Ising model on the checkerboard lattice, with J₁, J₂, J₃ and J₄

The infinite checkerboard lattice consists of the integer points (x, y) with x + y odd, with metric R² = x² + y². Only symmetries that also keep the grid of points with x and y both even count. Each site has a spin σ = ±1, and H = Σ J σᵢσⱼ, counting each pair once, with couplings labelled by symmetry class.

class | R² | example | pairs per site
1 | 2 | (1,0) to (0,1) | 2
2 | 4 | (−1,0) to (1,0) | 1
3 | 8 | (−1,0) to (1,2) | 2
4 | 10 | (3,0) to (0,1) | 4

Bound the ground-state energy per site, E₀, for (J₁, J₂, J₃, J₄) = (4, −1, 1, −1), (−3, 1, 1, 1), (3, 2, 3, 2), (−6, −3, 1, 1), (8, −4, 9, −3) and (−5, 4, −2, 1).

With spatial averages C = ⟨σᵢσⱼ⟩, the energy per site is E = 2J₁C₁ + J₂C₂ + 2J₃C₃ + 4J₄C₄. An inequality that holds in every state of a small cluster can be averaged over all the cluster's symmetry images. That makes it a linear constraint on these moments in any configuration, periodic or not. Below, a, b, c, … are the values on a cluster's sites, in order, and brackets give the classes of their pairs. Each step adds a constraint that the last optimum violates, and minimizes E again. The steps were picked from a wider search, with the final certificate known.

For (4, −1, 1, −1), E = 8C₁ − C₂ + 2C₃ − 4C₄. Term by term, E ≥ −15 at the moments (C₁, C₂, C₃, C₄) = (−1, 1, −1, 1).
On the triangle a (0,−1), b (3,0), c (1,2) [bc in class 3; ab, ac in 4], ⟨(b+c−a)²⟩ = 3 + 2C₃ − 4C₄ ≥ 1, as the sum is odd, so L₁ = 1 + C₃ − 2C₄ ≥ 0. It was −2 at the last optimum; now linear programming gives E ≥ −11 at (−1, 1, −1, 0).
On the triangle a (1,0), b (3,0), c (0,1) [ac in 1; ab in 2; bc in 4], (a−b+c)² ≥ 1 gives L₂ = 1 + C₁ − C₂ − C₄ ≥ 0. It was −1; now E ≥ −10 at (−1, 0, −1, 0).
On (−1,0), (1,0), (0,1) [ac, bc in 1; ab in 2], (a+b+c)² ≥ 1 gives L₃ = 1 + 2C₁ + C₂ ≥ 0. It was −1; now E ≥ −23/3 at (−2/3, 1/3, −1, 0).
On (0,−1), (1,0), (2,1) [ab, bc in 1; ac in 3], (a+b+c)² ≥ 1 gives L₄ = 1 + 2C₁ + C₃ ≥ 0. It was −4/3; now E ≥ −6 at (−1/2, 0, 0, 1/2).
The certificate is E + 6 = (3/4)L₁ + (5/2)L₂ + (3/2)L₃ + (5/4)L₄, in which no term is negative. From above, a search of periodic cells suggests σ = −1 only where 3x + y ≡ 1, 3 mod 8 (8-site cell). Per cell 12 of 16, 4 of 8, 8 of 16 and 8 of 32 pairs are antiparallel, which matches the optimum, so E₀ = −6.
Relative to the ordering energy (a uniformly random configuration’s energy minus this one’s), 6, the gap went 150%, 83%, 67%, 28%, 0, and dropping one constraint reopens it to 17% (L₁), 83% (L₂), 50% (L₃) or 28% (L₄). For general couplings the multipliers are (J₂ + 2J₃ − J₁ − 6J₄)/4 on L₁, (J₁ − J₂ − 2J₃ − 2J₄)/2 on L₂, (J₁ + J₂ − 2J₃ − 2J₄)/2 on L₃ and (J₁ − J₂ + 6J₃ + 6J₄)/4 on L₄. Varying J₄ alone, the proof holds for −11/6 ≤ J₄ ≤ −1/2. Above −1/2 the structure is beaten by σ = −1 only where x ≡ 1 mod 2 (2-site cell), with moments (−1, 1, 1, −1).

For (−3, 1, 1, 1), E = −6C₁ + C₂ + 2C₃ + 4C₄. With L₁ to L₄, E ≥ −13 at (1, −1, −1, −1).
On the sites of L₄, (a−b+c)² ≥ 1 gives L₅ = 1 − 2C₁ + C₃ ≥ 0. It was −2; now E ≥ −9 at (1, −1, 1, −1).
On the sites of L₃, (a+b−c)² ≥ 1 gives L₆ = 1 − 2C₁ + C₂ ≥ 0. It was −2; now E ≥ −7 at (1, 1, 1, −1).
On the sites of L₂, (b+c−a)² ≥ 1 gives L₇ = 1 − C₁ − C₂ + C₄ ≥ 0. It was −2, but (1/3, −1/3, −1/3, −1) still reaches −7.
On (0,−1), (3,0), (0,1) [ac in 2; ab, bc in 4], (a+b+c)² ≥ 1 gives L₈ = 1 + C₂ + 2C₄ ≥ 0. It was −4/3; now E ≥ −5 at (1/2, 0, 0, −1/2).
The certificate is E + 5 = 2L₅ + (1/2)L₆ + L₇ + (3/2)L₈. Take σ = −1 only where x − y ≡ 1, 3 mod 8 (8-site cell). Per cell 4 of 16, 4 of 8, 8 of 16 and 24 of 32 pairs are antiparallel, which matches the optimum, so E₀ = −5.
Relative to the ordering energy, 5, the gap went 160%, 80%, 40%, 40%, 0, and dropping one constraint reopens it to 40% (L₅), 13% (L₆), 40% (L₇) or 40% (L₈). The simpler choice of σ = +1 everywhere has moments (1, 1, 1, 1), so the certificate's nonzero term is L₈ = 4, and it lies (3/2)·4 = 6 above the lower bound.

For (3, 2, 3, 2), E = 6C₁ + 2C₂ + 6C₃ + 8C₄. With L₁ to L₈, E ≥ −32/3 at (0, 1/3, −1, −2/3).
On the sites of L₁, (a+b+c)² ≥ 1 gives L₉ = 1 + C₃ + 2C₄ ≥ 0. It was −4/3; now E ≥ −8 at (0, −1, −1, 0).
The certificate is E + 8 = 3L₄ + 2L₈ + 2L₉ + (1 + C₃). Take σ = −1 only at (1,0), (0,1), (2,1), (1,2), with periods (4,0), (0,4) (8-site 2×2 cell). Per cell 8 of 16, 8 of 8, 16 of 16 and 16 of 32 pairs are antiparallel, which matches the optimum, so E₀ = −8.
Relative to the ordering energy, 8, the gap went 33%, 0, and dropping one constraint reopens it to 17% (L₄) or 33% (L₉). Dropping just L₈ costs nothing. As C₂ = −1 + L₈ − L₉ + (1 + C₃), and C₂ ≥ −1 always, any configuration within ε of E₀ has −1 ≤ C₂ ≤ −1 + ε.

For (−6, −3, 1, 1), E = −12C₁ − 3C₂ + 2C₃ + 4C₄. With L₁ to L₉, E ≥ −9 at (1, 1, 1, 1).
The certificate is E + 9 = 2L₅ + L₆ + 4L₇ + 2(1 − C₁). Take σ = +1 everywhere. Per cell 0 of 4, 0 of 2, 0 of 4 and 0 of 8 pairs are antiparallel, which matches the optimum, so E₀ = −9.
Relative to the ordering energy, 9, dropping one constraint reopens the gap to 22% (L₅), 15% (L₆) or 89% (L₇). For general couplings the multipliers are 2J₃ on L₅, J₂ + 4J₄ on L₆, 4J₄ on L₇ and −2J₁ − 2J₂ − 4J₃ − 12J₄ on (1 − C₁). Varying J₄ alone, the proof holds for 3/4 ≤ J₄ ≤ 7/6. Above 7/6 the structure is beaten by σ = −1 only where x − y ≡ 1, 3 mod 8 (8-site cell), with moments (1/2, 0, 0, −1/2).

For (8, −4, 9, −3), E = 16C₁ − 4C₂ + 18C₃ − 12C₄. With L₁ to L₉, E ≥ −22 at (0, 1, −1, 0).
The certificate is E + 22 = 6L₁ + 8L₄ + 4(1 − C₂) + 4(1 + C₃). Take σ = −1 only at (1,0), (3,0), (0,1), (0,3), with periods (4,0), (0,4) (8-site 2×2 cell). Per cell 8 of 16, 0 of 8, 16 of 16 and 16 of 32 pairs are antiparallel, which matches the optimum, so E₀ = −22.
Relative to the ordering energy, 22, dropping one constraint reopens the gap to 36% (L₁) or 36% (L₄). As C₄ = −(1/2)L₁ + (1/2)(1 + C₃), any configuration within ε of E₀ has −(1/12)ε ≤ C₄ ≤ (1/8)ε.

For (−5, 4, −2, 1), E = −10C₁ + 4C₂ − 4C₃ + 4C₄. With L₁ to L₉, E ≥ −11 at (1/2, 0, 1, −1/2).
On (−2,−1), (1,0), (0,1) [bc in 1; ac in 3; ab in 4], (a+b−c)² ≥ 1 gives L₁₀ = 1 − C₁ − C₃ + C₄ ≥ 0. It was −1; now E ≥ −8 at (0, −1, 1, 0).
The certificate is E + 8 = (7/2)L₆ + (1/2)L₈ + 3L₁₀ + (1 − C₃). Take σ = −1 only where x − y ≡ 1 mod 4 (4-site √2×√2 cell). Per cell 4 of 8, 4 of 4, 0 of 8 and 8 of 16 pairs are antiparallel, which matches the optimum, so E₀ = −8.
Relative to the ordering energy, 8, the gap went 38%, 0, and dropping one constraint reopens it to 75% (L₆) or 38% (L₁₀). Dropping just L₈ costs nothing. For general couplings the multipliers are (J₂ − J₁ − 2J₄)/2 on L₆, (J₁ + J₂ + 2J₄)/2 on L₈, 2J₄ − J₁ − J₂ on L₁₀ and J₁ + J₂ − 2J₃ − 2J₄ on (1 − C₃). Varying J₄ alone, the proof holds for 1/2 ≤ J₄ ≤ 3/2. Below 1/2 the structure is beaten by σ = +1 everywhere, with moments (1, 1, 1, 1). Above 3/2 it is beaten by σ = −1 only where x − y ≡ 1, 3 mod 8 (8-site cell), with moments (1/2, 0, 0, −1/2).

The searches whose results were kept took 0.3 s.